Quantum Max Cut on a graph with 7 vertices and 11 edges

On 7 qubits, hᵢⱼ = (1 − SWAPᵢⱼ)/2 projects on a singlet. Bound the top eigenvalue λ of Σ hᵢⱼ over the 11 edges 1–2, 1–6, 1–7, 2–3, 2–5, 3–4, 3–6, 4–5, 4–7, 5–6, 6–7.

Bounds are rounded outwards (lower ones down, upper ones up). Percentages come from the printed bounds, and the share of λ that the matching achieves is rounded down.

Any state's score bounds λ from below. A maximum cut, {1,3,5,7} | {2,4,6}, misses 1–7, and scores 10/2 as a product state. Singlets on the matching 1–7, 2–5, 3–4 leave 1/4 on the other edges, and score 3 + 8/4 = 5.

From above, a star of d edges has Σh ≤ (d+1)/2, so the positive parts of 2⟨h⟩ − 1 form a fractional matching. Its dual, yᵢ + yⱼ ≥ 1 with y = 1/2 on every vertex, gives λ ≤ (11 + 3.5)/2 = 7.25.

Squares of Hermitian operators are nonnegative, and expand by h² = h and {hᵢⱼ, hᵢₖ} = (hᵢⱼ + hᵢₖ − hⱼₖ)/2. Images are under the 4 symmetries generated by (3 5) and (1 7)(2 4).
  (2 − (h₁₂ + h₂₃ + h₂₅))² = 4 − 2(h₁₂ + h₂₃ + h₂₅) − 0.5(h₁₃ + h₁₅ + h₃₅), weight 3, 2 images
  (3 − 2(h₃₆ + h₅₆))² = 9 − 6(h₃₆ + h₅₆) − 2h₃₅, weight 1
  (3 − 2(h₁₆ + h₁₇ + h₆₇))² = 9 − 6(h₁₆ + h₁₇ + h₆₇), weight 1
The weighted sum is ≥ 0, with constant 2×3×4 + 9 + 9 = 42. Dropping non-edges, each coefficient of −h should reach 6:
  1–2, 4–7: 3×2 = 6
  1–6, 6–7: 6
  1–7: 6
  2–3, 2–5, 3–4, 4–5: 3×2 = 6
  3–6, 5–6: 6
So λ ≤ 42/6 = 7.

Diagonalization certifies 6.47575 ≤ λ ≤ 6.47576. Measured from the lower end, the stars are 12% off and these squares 8.1%. At level k of a hierarchy, a semidefinite program finds the best sum of squares of degree-k polynomials in Paulis or swaps:
  Pauli level 1 (10 moments): λ ≤ 9.5387, 47% off
  swap level 1 (47 moments): λ ≤ 6.5539, 1.2% off
  Pauli level 2 (47 moments): λ ≤ 6.4983, 0.35% off
  swap level 2 (81 moments, 0.4 s): λ ≤ 6.47576, <0.001% off

Uncertified ⟨h⟩ at swap level 1 (in brackets, the top eigenstate), for one edge of each symmetry class: 0.67 (0.74) on 1–2, 0.52 (0.60) on 1–6, 0.33 (0.09) on 1–7, 0.64 (0.61) on 2–3, 0.65 (0.62) on 3–6. The relaxation puts 7.664 on the 21 pairs within {1…7}, where a total spin ≥ 1/2 allows (7 − 1)(7 + 3)/8 = 7.5. That constraint alone gives 6.4926, closing 78% of the gap.

Total spin 7/2 scores 0. For each lower total spin S, the top eigenvalue, and its bound from swap level 1 with ⟨hS²⟩ = S(S+1)⟨h⟩ imposed:
  S = 5/2, irrep [6,1], dimension 7 − 1 = 6: x/2 ≈ 3.057, where x³ − 12x² + 44x − 49 = 0; bound 3.058
  S = 3/2, irrep [5,2], dimension 21 − 7 = 14: 5.175; bound 5.202
  S = 1/2, irrep [4,3], dimension 35 − 21 = 14: 6.476; bound 6.489
Only S = 1/2 has a bound reaching λ.

By the printed squares alone, the matching achieves 5/7 ≥ 71.4% of λ. With an integral matching the star formula would read (11 + 3)/2 = 7, and the squares prove that too.